Closing an energy window from both sides: 9 electrons in 8 orbitals of the phenoxy radical with its C6–H11 bond stretched to 1.30 Å

The phenoxy radical (C₆H₅O, SMILES [O]c1ccccc1, with its heavy atoms numbered from the left), with its C6–H11 bond stretched from 1.08 to 1.30 Å. Bond lengths in Å: O–C2 1.24; C2–C3 1.45; C3–C4 1.37; C4–C5 1.40. We keep 9 electrons in 8 delocalized ROHF/6-31G orbitals of the doublet, named by their main parts, and freeze the other 40. Filled in the mean field: 1 = σ(O–C2), 2 = σ(C6–H11), 3 = π(O–C2) + π(C3–C4–C5), 4 = π(O–C2) − π(C3–C4–C5). Half filled: 5 = p(O). Empty: 6 = π*(C2–C3–C4), 7 = σ*(C6–H11), 8 = σ*(O–C2).

H = Σ h_pq E_pq + ½ Σ (pq|rs)(E_pq E_rs − δ_qr E_ps), where E_pq = a_p†a_q + b_p†b_q, and a and b annihilate up and down electrons. Our bounds are for this finite model, defined by these rounded integrals, with h_pq = h_qp, (pq|rs) = (qp|rs) = (rs|pq) and all others zero. Repulsion integrals under 12 were replaced by their mean field. All energies are in millihartree.
h11 = −4204, h22 = −2349, h33 = −2842, h44 = −2268, h55 = −2760, h66 = −2150, h77 = −1725, h88 = −2626, h18 = −104, h27 = −163, h34 = −221, h35 = −254, h36 = −81, h45 = −205, h46 = −123, h56 = 127, h78 = 26
(11|11) = 894, (11|22) = 141, (11|33) = 442, (11|44) = 233, (11|55) = 523, (11|66) = 311, (11|77) = 144, (11|88) = 760, (22|22) = 618, (22|33) = 156, (22|44) = 186, (22|55) = 155, (22|66) = 168, (22|77) = 596, (22|88) = 148, (33|33) = 383, (33|44) = 264, (33|55) = 350, (33|66) = 350, (33|77) = 159, (33|88) = 434, (44|44) = 341, (44|55) = 232, (44|66) = 323, (44|77) = 189, (44|88) = 237, (55|55) = 474, (55|66) = 272, (55|77) = 157, (55|88) = 480, (66|66) = 425, (66|77) = 171, (66|88) = 323, (77|77) = 618, (77|88) = 152, (88|88) = 710
(13|13) = 35, (15|15) = 38, (18|18) = 179, (27|27) = 162, (34|34) = 56, (35|35) = 89, (36|36) = 62, (38|38) = 20, (45|45) = 43, (46|46) = 60, (56|56) = 40, (58|58) = 22, (68|68) = 13
(11|18) = 96, (11|27) = 18, (11|34) = 105, (11|35) = 127, (11|36) = 33, (11|45) = 92, (11|46) = 41, (11|56) = −79, (11|78) = −26, (22|18) = −12, (22|35) = −19, (22|36) = 12, (22|45) = −31, (22|78) = 20, (33|18) = −17, (33|27) = 23, (33|34) = 30, (33|45) = 38, (33|46) = 44, (44|18) = −13, (44|27) = 30, (44|34) = −43, (44|35) = −23, (44|45) = −17, (44|46) = −36, (44|56) = 22, (55|18) = 103, (55|27) = 21, (55|34) = 62, (55|35) = 112, (55|36) = −13, (55|45) = 75, (55|46) = 16, (55|56) = −61, (55|78) = −14, (66|18) = −37, (66|27) = 28, (66|34) = −40, (66|35) = −44, (66|36) = −29, (66|45) = 21, (66|46) = 27, (66|56) = 44, (77|18) = −12, (77|35) = −20, (77|36) = 12, (77|45) = −31, (77|78) = 21, (88|18) = 46, (88|27) = 21, (88|34) = 93, (88|35) = 91, (88|36) = 40, (88|45) = 73, (88|46) = 46, (88|56) = −70, (88|78) = −23
(13|14) = 17, (13|15) = 29, (13|58) = 19, (13|68) = −18, (14|15) = 15, (15|58) = 26, (18|35) = 79, (18|36) = −36, (18|45) = 39, (18|46) = −22, (18|56) = −28, (34|35) = 34, (34|36) = 27, (34|46) = 18, (34|56) = −39, (35|45) = 39, (35|46) = −18, (35|56) = −45, (36|45) = −22, (36|46) = −18, (36|56) = −26, (45|46) = 13

We want a narrow window on the energy E of the lowest doublet. Is the lower bound or the trial state more at fault? The variational 2-RDM (two-electron reduced density matrix) lower bound, or bootstrap, is a semidefinite program. Its unknowns are the one- and two-body moments (expectation values), and it minimizes ⟨H⟩ under conditions that the true state meets. The moments that it finds, the minimizer, need not be those of any state. They can be taken real, and averaged over spin rotations and the changes of orbitals' signs that leave H unchanged. For an open shell, averaging over rotations makes the program smaller but the bound weaker. We start with the sum rules ⟨N⟩ = 9, ⟨E_pq N⟩ = 9⟨E_pq⟩ and ⟨S²⟩ = ¾, and with ⟨O†O⟩ ≥ 0 for every O that removes two electrons (the P condition), adds two (Q) or moves one (G). At each step we try further conditions, going on to larger ones, up to a limit, if none gains much. We shortlist them by their results, and from that list keep the cheapest that gains at least nine tenths as much as the best. We then try some larger trial states, and take the smallest that would gain more than that condition did. As if full CI were out of reach, we allow at most 1999 coefficients.

For orbital 1, say, α1 = a1†a1, β1 = b1†b1, α1′ = 1 − α1, n1 = E11, m1 = 2 − n1, q1 = n1 − 1, S1 is its spin, and z1, s1 and d1 project on zero, single and double occupation. A configuration lists the number of electrons in each orbital. The upper bound comes from a cheap configuration-interaction (CI) trial state, here CI in the configurations 22221000, 20221020, 02221002, 12122001, 22121100, 22201200 and 22021200, at −16041.546. Its main configurations, with their weights rounded down, are 22221000 96.6%, 20221020 1.4%, 22121100 0.74%, 02221002 0.32%, 22201200 0.30%, 22021200 0.27%. We start from the minimizer's likeliest configuration, and add others, now and later, in order of their gains in perturbation theory. Numbers are computed in floating point unless they are called proved. Proved bounds are rounded outwards. Unproved energies and gains can be off by 1 in their last digit, as we round them so that they add up. Working uses the printed numbers, an expectation value given without working uses the unrounded moments, and a 0 may be a small number rounded.

Step 1. P, Q and G give −16063.186, which leaves a gap of 21.640. We show a few of the moments, rounded, in units of 10⁻⁴. We mostly pick ones that differ a lot from the trial state's, or that a test below depends on.
moment | meaning | trial state | minimizer
n6 | electrons in π*(C2–C3–C4) | 190 | 442
s5 | p(O) singly occupied | 9972 | 9753
z2 | σ(C6–H11) empty | 142 | 164
S2·S5 | spin correlation of σ(C6–H11) and p(O) | 0 | 80
S5·S7 | spin correlation of p(O) and σ*(C6–H11) | 0 | 75
E63 | an electron from orbital 3 to π*(C2–C3–C4) | −43 | −15
E81 | an electron from σ(O–C2) to σ*(O–C2) | 0 | −104
Against the trial state, the minimizer changes the terms of H that move no electrons by +32.02. Among the others, it saves most on moving an electron from orbital 3 to π*(C2–C3–C4) (−6.51), then an electron from σ(O–C2) to σ*(O–C2) (−5.73), then two electrons from σ(O–C2) and orbital 3 to π*(C2–C3–C4) and σ*(O–C2) (−5.30).

Erdahl's T1 condition is ⟨O†O + OO†⟩ ≥ 0 for any sum O of products of three annihilators. The three-body terms cancel. T2 is like T1, but for products of a creator followed by two annihilators. The negative eigenvalues of the whole T1 matrix, over spin orbitals, add up to −2095 in those units, with most weight on products of the orbitals 456 (10%), 257 (10%), 356 (9%) and 358 (6%). Those of T2 add up to −8749, led by 6†56 (6%), 6†36 (4%), 3†35 (3%) and 5†36 (3%).

To find the numbered tests, we scan thousands of simple inequalities at the minimizer, and pick a few that it breaks, favouring short ones with a large estimated gain.

(1) Let T = S2 + S7, the spin of σ(C6–H11) and σ*(C6–H11), and R = S − T. They must couple to spin ½, so T·S = ½(S² + T² − R²) is 0 if T² = 0, and otherwise has these ranges: T² = ¾, −¼ to ¾; T² = 2, −½ to 1. So T² − T·S ≥ 0.
⟨T·R⟩ = ⟨S1·S2 + S2·S3 + S2·S4 + S2·S5 + S2·S6 + S2·S8 + S1·S7 + S3·S7 + S4·S7 + S5·S7 + S6·S7 + S7·S8⟩ = −1 + 0 + (−1) + 80 + (−1) + 0 + 5 + 17 + 7 + 75 + 5 + (−4) = 182
With T·S = T² + T·R, ⟨T² − T·S⟩ = ⟨−T·R⟩ = −182, which is impossible. The trial state gives 0.

(2) An odd number of electrons in p(O) leaves a net spin. With Y = q5 and T = 2 S2 − S5, Y + 2Tz is odd, so its square is at least 1, and averaging over rotations gives 3Y² + 4T² ≥ 3.
⟨Y²⟩ = ⟨1 − s5⟩ = 10000 − 9753 = 247
⟨T²⟩ = ⟨3 s2 + ¾ s5 − 4 S2·S5⟩ = 3(2) + ¾(9753) − 4(80) ≈ 7001
⟨3Y² + 4T² − 3⟩ = 3(247) + 4(7001) − 30000 = −1255, which is impossible. The trial state gives 0.

Braces limit O to some orbitals. Three sets in braces give the orbitals for each of O's three factors. We can ask that a few orbitals have a positive reduced density matrix, with only the electron numbers and spins that the other orbitals can complete. Its higher moments are new unknowns, shared with any other condition on those orbitals.
A condition's cost is its number of Lagrange multipliers: one for an equation or inequality, and r(r + 1)/2 for each spin block with r rows, which makes 6304 for P, Q and G. Its least eigenvalue is that of its matrix at the current minimizer, in the moments' units, with a row for each distinct product of operators. Its gain is the rise in the bound when we add it and solve again. A density matrix has a row for each allowed state. Higher moments are chosen to make the least eigenvalue as large as possible, even where kept conditions share them.
To search for good orbitals for a type of condition, we estimate the gains of many choices, solve with up to three of the most promising, and list the best. Other candidates may just take the orbitals of a numbered test. In all we solve with 12 conditions, and list 8.
condition | cost | least eigenvalue | gain
(1) alone | 1 | – | 1.599
density matrix of {2,5} | 15 | −40 | 0.491
(1) for every choice of orbitals | 28 | – | 2.017
(2) for every choice of orbitals | 56 | – | 0.916
T1 on {2,4,5,7} | 220 | −99 | 1.442
density matrix of {3,4,5,6} | 944 | −2.0 | 5.333
T1 on {4,5}{2,4,5,6}{3,6,7,8} | 1252 | −100 | 2.424
T2 on {3,5,6,8}†{2,5}{3,6,7} | 1476 | −104 | 2.487
We keep the density matrix of {3,4,5,6}, and the gap falls to 16.307.

We can also lower the upper bound. The trial state has 9 coefficients, one for each spin-adapted configuration, and we try some with more.
trial state | coefficients | fall in energy
the same CI with 12121101 and 12212001 added | 16 | 3.280
the same CI with 12121101, 12212001, 22111200, 22112100, 12221001, 22120200, 12211101 and 22122000 added | 29 | 8.202
CISD (up to two electrons moved from 22221000) | 278 | 10.547
multireference CISD (up to two electrons moved from 22221000 or 20221020) | 470 | 11.880
We move to the same CI with 12121101, 12212001, 22111200, 22112100, 12221001, 22120200, 12211101 and 22122000 added, at −16049.748, and the gap falls to 8.105.

Step 2.
moment | meaning | trial state | minimizer
d8 | σ*(O–C2) doubly occupied | 31 | 53
n6 | electrons in π*(C2–C3–C4) | 262 | 447
m2n6 | holes in σ(C6–H11) times electrons in π*(C2–C3–C4) | 0 | 257
S1·S8 | spin correlation of σ(O–C2) and σ*(O–C2) | −36 | −39
E63 | an electron from orbital 3 to π*(C2–C3–C4) | 36 | −11

The negative eigenvalues of T1 add up to −1073, led by 158 (11%), 257 (7%), 138 (6%) and 178 (6%). Those of T2 add up to −5221, led by 5†18 (3%), 8†58 (3%), 8†18 (2%) and 6†18 (2%).

(3) The spin of σ(O–C2) can couple to σ*(O–C2) only while that holds one electron, and S1·S8 is −¾ in a singlet and ¼ in a triplet. So S1·S8 ≥ −¾ s8.
⟨¾ s8 + S1·S8⟩ = ¾(44) + (−39) = −6, which is impossible. The trial state gives 5.5. Mixing in 6/11.5 ≈ 52% of the trial state would repair it, so alone it can close at most that much of the gap.

(4) This tests the amplitude for moving an electron from σ(O–C2) to σ*(O–C2) with the T2 operators u = b8†a1a8 and v = b5†a5a8, writing (u,v) for ⟨u†v + vu†⟩.
(u,u) = ⟨α1α8β8′ + α1′α8′β8⟩ = ⟨½ n8 − d8 + ⅔ S1·S8⟩ = ½(150) − 53 + ⅔(−39) = −4, which is already impossible
(v,v) = ⟨α5β5′α8 + α5′β5α8′⟩ = ⟨½ s5 + ⅔ S5·S8⟩ = ½(9836) + ⅔(−17) ≈ 4907
(u,v) = ⟨−a5†b8†b5a1⟩ = ⟨−⅙ E81 − ⅙ E81q5 − ⅓ E51E85⟩ = −⅙(−97) − ⅙(−79) − ⅓(−674) = 254
For O = 20u − v, (O,O) = 400(−4) + 4907 − 40(254) = −6853, which is impossible. The trial state gives 2463.

We solve with 10 conditions, and list 7.
condition | cost | least eigenvalue | gain
(3) alone | 1 | – | 0.059
T2 on {5,8}†{8}{1,5} | 46 | −17 | 0.699
density matrix of {1,5,8} | 105 | −1.7 | 1.449
T1 on {1,3,4,5,8} | 875 | −20 | 1.253
T2 on {3,5,6,8}†{2,5}{3,6,7} | 1476 | −26 | 0.215
T2 on {1,3,4,5,6,7,8}†{1,8}{1,5,8} | 1827 | −27 | 1.824
density matrices of {1,3,5,8} and {1,5,6,8} | 1888 | −0.72 | 2.005
We keep T2 on {1,3,4,5,6,7,8}†{1,8}{1,5,8}, and the gap falls to 6.281.

trial state | coefficients | fall in energy
the same CI with 22220100 and 22211100 added | 32 | 1.458
CI with at most one singly occupied orbital | 280 | −16.527
CISDT (up to three electrons moved from 22221000) | 984 | 3.401
CISDTQ (up to four electrons moved from 22221000) | 1835 | 4.539
We move to CISDT (up to three electrons moved from 22221000), at −16053.149, and the gap falls to 2.880.

Step 3.
moment | meaning | trial state | minimizer
m2m3 | holes in σ(C6–H11) times holes in orbital 3 | 6 | 191
m2n6 | holes in σ(C6–H11) times electrons in π*(C2–C3–C4) | 5 | 204
m2n7 | holes in σ(C6–H11) times electrons in σ*(C6–H11) | 566 | 608
m3n8 | holes in orbital 3 times electrons in σ*(O–C2) | 47 | 114
E72² | a pair from σ(C6–H11) to σ*(C6–H11) | −2339 | −2447
Against the trial state, the minimizer changes the terms of H that move no electrons by +6.44. Among the others, it saves most on moving a pair from σ(C6–H11) to σ*(C6–H11) (−1.74), then two electrons from σ(O–C2) and orbital 3 to p(O) and σ*(O–C2) (−1.22), then a pair from σ(O–C2) to σ*(O–C2) (−1.17).

The negative eigenvalues of T1 add up to −720, led by 178 (8%), 267 (8%), 257 (7%) and 158 (6%). Those of T2 add up to −3552, led by 8†27 (2%), 6†18 (2%), 7†27 (2%) and 7†78 (2%).

(5) This tests the spins and occupations of σ(C6–H11), orbital 3 and σ*(C6–H11) with the T2 operators u = b3†a2b7 and v = b3†b2a7.
(u,u) = ⟨α2β3′β7 + α2′β3β7′⟩ = ⟨½ m2 − ¼ m2m3 − ¼ m2n7 + ¼ m3n7 + ⅓ S2·S3 − ⅓ S2·S7 − ⅓ S3·S7⟩ = ½(305) − ¼(191) − ¼(608) + ¼(173) + ⅓(0) − ⅓(0) − ⅓(0) = −4, which is already impossible
(v,v) = ⟨β2β3′α7 + β2′β3α7′⟩ = ⟨½ m2 − ¼ m2m3 − ¼ m2n7 + ¼ m3n7 − ⅓ S2·S3 − ⅓ S2·S7 + ⅓ S3·S7⟩ = ½(305) − ¼(191) − ¼(608) + ¼(173) − ⅓(0) − ⅓(0) + ⅓(0) = −4, which is already impossible
(u,v) = ⟨−a2†b7†b2a7⟩ = ⟨⅔ S2·S7⟩ = ⅔(0) = 0
For O = u + v, (O,O) = −4 + (−4) + 2(0) = −8, which is impossible. The trial state gives 0.

(6) An odd number of electrons in σ(O–C2), orbital 3 and σ*(O–C2) leaves a net spin. With Y = m1 + m3 − n8 − 1 and T = S1 − S3 + S8, Y + 2Tz is odd, so 3Y² + 4T² ≥ 3.
⟨Y²⟩ = ⟨1 − m1 − m3 + 3 n8 + 2 z1 + 2 z3 + 2 d8 + 2 m1m3 − 2 m1n8 − 2 m3n8⟩ = 10000 − 139 − 358 + 3(145) + 2(34) + 2(45) + 2(39) + 2(87) − 2(210) − 2(114) = 9700
⟨T²⟩ = ⟨¾ s1 + ¾ s3 + ¾ s8 − 2 S1·S3 + 2 S1·S8 − 2 S3·S8⟩ = ¾(71) + ¾(268) + ¾(68) − 2(−4) + 2(−44) − 2(8) ≈ 209
⟨3Y² + 4T² − 3⟩ = 3(9700) + 4(209) − 30000 = −64, which is impossible. The trial state gives 48.

T2′ extends T2 by letting each of its two squares add its own single annihilators, on any of the same orbitals, to O.
We solve with 22 conditions, and list 9. From a long list like this one we also drop some at random, but never the best of all.
condition | cost | least eigenvalue | gain
density matrix of {1,3,8} | 105 | −0.32 | 0.155
density matrix of {2,3,7} | 105 | −3.9 | 0.105
(6) for every choice of orbitals | 168 | – | 0.108
density matrices of {1,3,5,8} and {1,5,6,8} | 1888 | −0.20 | 0.398
density matrices of {1,3,5,8} and {1,3,6,8} | 1888 | −0.41 | 0.500
T2′ on {3,6,7,8}†{7,8}{1,2,3} | 2130 | −11 | 0.147
T1 on {1,3,4,5,6,8} | 2695 | −17 | 0.595
T1 on {1,3,4,5,6,7,8} | 6958 | −29 | 0.708
all of T1 | 15792 | −30 | 0.903
We keep all of T1, and the gap falls to 1.977.

trial state | coefficients | fall in energy
the same CI with 00221022, 10122021 and 20021220 added | 988 | 0.487
the same CI with 00221022, 10122021, 20021220, 20201220, 02021202, 12102201, 10121121 and 02201202 added | 998 | 0.831
CI with at most three singly occupied orbitals | 1400 | −1.763
CISDTQ (up to four electrons moved from 22221000) | 1835 | 1.138
We move to CISDTQ (up to four electrons moved from 22221000), at −16054.287, and the gap falls to 0.839.

Step 4. The unit is now 10⁻⁵.
moment | meaning | trial state | minimizer
m2m3 | holes in σ(C6–H11) times holes in orbital 3 | 103 | 1209
m3n7 | holes in orbital 3 times electrons in σ*(C6–H11) | 103 | 1190
E81 | an electron from σ(O–C2) to σ*(O–C2) | −943 | −925
E53n7 | an electron from orbital 3 to p(O), times electrons in σ*(C6–H11) | 254 | 1311
E81E53 | electrons from σ(O–C2) to σ*(O–C2) and from orbital 3 to p(O) | −8354 | −8716

The whole T1 matrix has hardly any negative part. The negative eigenvalues of T2 add up to −4907, led by 7†27 (12%), 2†27 (7%), 7†77 (7%) and 2†22 (4%).

(7) This tests the amplitude for moving an electron from orbital 3 to orbital 4 with the T2 operators u = a3†a2a7, v = a4†a2a7 and w = a5†a2a7.
(u,u) = ⟨α2α3′α7 + α2′α3α7′⟩ = ⟨½ m2 − ¼ m2m3 − ¼ m2n7 + ¼ m3n7 − ⅓ S2·S3 + ⅓ S2·S7 − ⅓ S3·S7⟩ = −6, which is already impossible
(v,v) = ⟨α2α4′α7 + α2′α4α7′⟩ = ⟨½ m2 − ¼ m2m4 − ¼ m2n7 + ¼ m4n7 − ⅓ S2·S4 + ⅓ S2·S7 − ⅓ S4·S7⟩ = 5
(w,w) = ⟨α2α5′α7 + α2′α5α7′⟩ = ⟨¼ m2 + ¼ n7 + ¼ m2q5 − ¼ m2n7 − ¼ q5n7 − ⅓ S2·S5 + ⅓ S2·S7 − ⅓ S5·S7⟩ = 5
(u,v) = ⟨a4†a3α2′ − a4†a3α7⟩ = ⟨⅙ E43m2 − ⅙ E43n7 + ⅙ E42E23 + ⅙ E73E47⟩ = −7
(u,w) = ⟨a5†a3α2′ − a5†a3α7⟩ = ⟨⅙ E53m2 − ⅙ E53n7 + ⅙ E52E23 + ⅙ E73E57⟩ = −7
(v,w) = ⟨a5†a4α2′ − a5†a4α7⟩ = ⟨⅙ E54m2 − ⅙ E54n7 + ⅙ E52E24 + ⅙ E74E57⟩ = −4
For O = 2u + v + w, (O,O) = 4(−6) + 5 + 5 + 4(−7) + 4(−7) + 2(−4) = −78, which is impossible. The trial state gives 0.9.

We solve with 8 conditions, and list 7.
condition | cost | least eigenvalue | gain
(7) alone | 1 | – | 0.010
(7) with any coefficients | 6 | −13 | 0.010
T2 on {1,8}†{1,7,8}{3,4,5,6} | 1476 | −6.8 | 0.027
density matrices of {2,3,4,7} and {2,3,5,7} | 1888 | −7.7 | 0.047
T2′ on {1,3,5,7,8}†{1,8}{3,4,5,8} | 4458 | −18 | 0.033
T1 on {1,3,4,5,6,7,8} | 6958 | 0 | 0.000
T2′ on {1,3,4,5,6,7,8}†{1,5,6,8}{1,3,4,5,6,8} | 33292 | −176 | 0.493
The last addition has cut the gain of T1 on {1,3,4,5,6,7,8} from 0.708 to 0.000. We keep T2′ on {1,3,4,5,6,7,8}†{1,5,6,8}{1,3,4,5,6,8}, and the gap falls to 0.346.

trial state | coefficients | fall in energy
the same CI with 00121122, 10022121 and 10102221 added | 1841 | 0.011
the same CI with 00121122, 10022121, 10102221, 00021222, 10012221, 00201222, 00112122 and 10111221 added | 1852 | 0.016
The condition gained more, so the trial state stays.

Step 5. The unit is now 10⁻⁴.
moment | meaning | trial state | minimizer
m2m3 | holes in σ(C6–H11) times holes in orbital 3 | 10 | 120
m2q5 | holes in σ(C6–H11) times excess electrons in p(O) | 2 | 106
q5n7 | excess electrons in p(O) times electrons in σ*(C6–H11) | 2 | 106
E81² | a pair from σ(O–C2) to σ*(O–C2) | −1130 | −1137
E81E65 | electrons from σ(O–C2) to σ*(O–C2) and from p(O) to π*(C2–C3–C4) | 247 | 270
Against the trial state, the minimizer changes the terms of H that move no electrons by +0.87. Among the others, it saves most on moving a pair from σ(O–C2) to σ*(O–C2) (−0.13), then two electrons from σ(O–C2) and p(O) to π*(C2–C3–C4) and σ*(O–C2) (−0.13), then an electron from orbital 3 to p(O) (−0.10).

The whole T1 matrix has hardly any negative part. The negative eigenvalues of T2 add up to −390, led by 7†27 (17%), 2†27 (10%), 7†77 (9%) and 2†22 (6%).

We solve with 5 conditions, and list 4.
condition | cost | least eigenvalue | gain
density matrix of {2,3,5,7} | 944 | −0.63 | 0.039
density matrices of {2,3,4,7} and {2,3,5,7} | 1888 | −0.79 | 0.040
density matrices of {1,2,5,7} and {2,3,5,7} | 1888 | −0.63 | 0.042
T2 on {1,3,4,5,6,7,8}†{1,3,4,5,8}{1,3,4,5,6,7,8} | 59640 | −11 | 0.031
We keep the density matrix of {2,3,5,7}, and the gap falls to 0.307.

trial state | coefficients | fall in energy
the same CI with 00121122, 10022121 and 10102221 added | 1841 | 0.011
the same CI with 00121122, 10022121, 10102221, 00021222, 10012221, 00201222, 00112122 and 10111221 added | 1852 | 0.016
The condition gained more, so the trial state stays.

We stop here, as the conditions' gains have become small next to their total so far.

These five additions cost 52799. Leaving out each addition in turn would lose 0.368, 0.000, 0.109, 0.490 and 0.039. So T2 on {1,3,4,5,6,7,8}†{1,8}{1,5,8} could now be dropped. For comparison, with the last trial state, P, Q and G would leave 2.311 with all of T1 at a cost of 15792, or 0.240 with all of T2′ at a cost of 164856.

For the member of the multiplet with Sz = S, which S₊ annihilates, instead of the average over rotations, P, Q and G alone would cost 18200 and leave an energy gap of 2.686.

For the conditions that we kept, the Lagrange multipliers write H as a constant plus terms with nonnegative expectation values (a sum-of-squares certificate, too long to print). Rounding them and the trial state, checking in exact arithmetic and rounding the result outwards proves −16054.595 ≤ E ≤ −16054.287.
Evaluating the certificate in the trial state shows where the remaining gap is, rounded so as to add up: 0.002 in P, 0.007 in Q, 0.097 in G, 0.026 in the density matrix of {3,4,5,6}, 0.051 in all of T1, 0.122 in T2′ on {1,3,4,5,6,7,8}†{1,5,6,8}{1,3,4,5,6,8} and 0.002 in the density matrix of {2,3,5,7}. The other condition has under 0.001. Full CI, which is affordable here, gives −16054.309, so 0.022 of the gap is the trial state's own error.